Second-order bounds on the dipole moment μ_z of HSBr

HSBr lies in the yz plane, with z pointing from S to Br and H on the +y side. It has S–H = 1.36 Å, S–Br = 2.24 Å and ∠HSBr = 95°. Ĥ is the Coulomb Hamiltonian of 14 electrons (38 more are frozen) in 9 orbitals: 15a′² 16a′² 17a′² 18a′² 6a″² 19a′² 7a″² of Hartree–Fock (RHF) in cc-pVDZ, and the 2 virtual combinations closest to the STO-3G space. Its rounded integrals define a finite-basis problem, not the continuum one. Energies are in Eh, with totals counted from E(RHF) = −2970.489 Eh. The Fock levels are 15a′ −1.070 (59% on Br), 16a′ −0.920 (48% on S), 17a′ −0.584 (54% on S), 18a′ −0.497 (51% on Br), 6a″ −0.477 (61% on Br), 19a′ −0.425 (88% on Br), 7a″ −0.373 (59% on S), 20a′ 0.123 (57% on S) and 21a′ 0.370 (51% on H). Percentages are uncertified weights of orbitals on atoms and, below, of vectors in excitations i → a of the RHF determinant (only the largest are listed).

ψ is the lowest of 302 ¹A′ states (in Cs), and A is the dipole moment μ_z, Σqz over all charges q, about the centre of nuclear charge (in D). Operators are projected on these states. Enclose ⟨A⟩ in ψ with a width quadratic in the error of the trial states φ: the normalized Møller–Plesset wavefunctions through a given order. A sharp floor under the second level may be used. Bounds are rounded outwards. Widths are taken from the printed bounds; other table entries, intermediate steps and diagnostics use unrounded values.

As exceptions, shares of the width and ratios quoted in the text come from the printed numbers. The bound s on the sine of φ's angle to ψ is rounded up.

The one-electron matrix of A has the rounded eigenvalues −6.11, −3.5, −3.44, −0.9, 4.78, 7.2 (×2), 7.83, 9.77, and the frozen electrons add −26.48. Filling the unrounded ones from either end with 7 pairs gives A₋ = −16.1 ≤ A ≤ A₊ = 38.5. The second ¹A′ level (89% 19a′ → 20a′), rounded down, is β = 0.194. A verified Cholesky factorization of Ĥ − β plus a rank-one term proves that only ψ lies below it (this step needs the whole matrix, and is not timed below). Let E and a be the means in φ, r = (Ĥ − E)φ, σ = ‖r‖ and f = (A − a)φ. By Temple and Eckart, the sine of φ's angle to ψ is at most s = σ/√(σ² + (β − E)²).

For x ⊥ φ, subtracting [Ĥ, |x⟩⟨φ| − |φ⟩⟨x|] from A leaves ⟨A⟩ unchanged since ψ is an eigenstate (the hypervirial theorem). In φ, the mean becomes a′ = a − 2⟨r, x⟩ and the spread ρ = ‖f − Kx‖, where K is Ĥ − E projected off φ. Splitting ψ along and across φ then puts ⟨A⟩ between a′ ∓ 2sρ + s²(A∓ − a′ ∓ 2σ‖x‖), and solving Kx ≈ f removes the term linear in s.

Order 4 has E = −0.0393 and σ = 0.005934, so s = 0.005934/√(0.005934² + 0.2333²) ≈ 0.0255. It has a = −0.6717, ‖f‖ = 6.281 and ⟨r, f⟩ = −0.00235. On f, K has mean 0.46590 and root mean square 0.47383, so the best multiple is x = (0.46590/0.47383²) f = 2.08 f, with ρ = 6.281×√(1 − (0.46590/0.47383)²) ≈ 1.14. With x minimizing ρ among m vectors f, Kf, …:
m | ms | ρ | ‖x‖ | a′ | 2sρ | lower | upper
0 | – | 6.28 | 0 | −0.6717 | 0.319 | −1.01 | −0.32
1 | 0.5 | 1.14 | 13.0 | −0.6619 | 0.0582 | −0.74 | −0.57
2 | 2 | 0.425 | 13.7 | −0.6597 | 0.0216 | −0.692 | −0.612
4 | 4 | 0.178 | 13.8 | −0.6593 | 0.00906 | −0.679 | −0.624
8 | 6 | 0.0292 | 13.9 | −0.6599 | 0.00149 | −0.672 | −0.633
16 | 8 | 0.000500 | 13.9 | −0.6600 | 2.54×10⁻⁵ | −0.671 | −0.634

At m = 8 the bounds are −0.6599 − 0.00149 − 0.000647×(15.44 + 0.17) and −0.6599 + 0.00149 + 0.000647×(39.16 + 0.17). The two terms in ρ are then 7.6% of the width, against 92% at m = 0. The last x is 82% 18a′ → 20a′, 5.9% 19a′ → 20a′ and 5.2% 17a′ → 20a′, and its largest contributions to a′ − a are 0.0035 (17a′ → 20a′), 0.0022 (17a′ 18a′ → 20a′²) and 0.0020 (18a′ → 20a′).

Diagonalization gives −0.6600, from which these errors are counted. Each row uses the first m within 15% of its best width, and the last column divides its width by 0.203, the distance from RHF's −0.863 to the uncertified true −0.660 (A₋ or A₊ marks a bound no better than that):
φ | dimension | σ | s | error of a | of the last a′ | width at m = 0 | m used | lower | upper | relative width
RHF | 1 | 0.215 | 0.742 | −0.20 | 0.015 | 48 | 2 | −15 | 27 | 210
order 1 | 76 | 0.0717 | 0.300 | −0.18 | 0.0069 | 14 | 4 | −2.4 | 3.3 | 28
order 2 | 302 | 0.0298 | 0.128 | −0.082 | 0.0011 | 4.3 | 4 | −1.0 | 0.1 | 5.4
order 3 | 302 | 0.0132 | 0.0566 | −0.033 | 0.00016 | 1.7 | 8 | −0.72 | −0.52 | 0.99
order 4 | 302 | 0.00593 | 0.0255 | −0.012 | 2.4×10⁻⁵ | 0.69 | 8 | −0.672 | −0.633 | 0.19
order 6 | 302 | 0.00121 | 0.00521 | −0.00082 | 4.2×10⁻⁷ | 0.14 | 16 | −0.6605 | −0.6589 | 0.0079

From order 1 to order 6, s falls 58-fold, the plain width 100-fold and the corrected one 3600-fold. The RHF value, −0.86323, is first excluded by order 3, and order 6 proves that correlation in this space raises ⟨A⟩ by 0.2027 to 0.2044 D. ⟨A⟩ is negative, as order 3 is the first to prove. Of the uncertified shift, 0.203, changes of occupation (chiefly 16a′ −0.006, 17a′ −0.023, 18a′ −0.036, 20a′ +0.048 and 21a′ +0.027) supply 0.116. The other 0.087 is off-diagonal, A_pq times the density matrix, with its largest terms from 18a′–20a′ (2×4.59×0.0107 ≈ 0.098), 17a′–20a′ (2×1.60×0.0162 ≈ 0.052) and 18a′–19a′ (2×2.05×(−0.00891) ≈ −0.037).

Changing S–Br from 2.24 Å, with new orbitals, order 6 gives:
S–Br | RHF | range | s | m | ρ | a′ | lower | upper
1.90 Å | −0.3 | [−14.8, 33.5] | 0.0019 | 16 | 4.1×10⁻⁵ | −0.22315 | −0.22320 | −0.22303
2.60 Å | −1.56 | [−17.6, 43.6] | 0.016 | 16 | 0.0037 | −0.961 | −0.966 | −0.950
3.00 Å | −2.4 | [−19.4, 49.3] | 0.043 | 8 | 0.060 | −0.93 | −0.97 | −0.82
3.60 Å | −3.56 | [−22.1, 58] | 0.19 | 4 | 0.41 | −0.4 | −1.3 | 1.7

So ⟨A⟩ falls at each step up to 2.60 Å.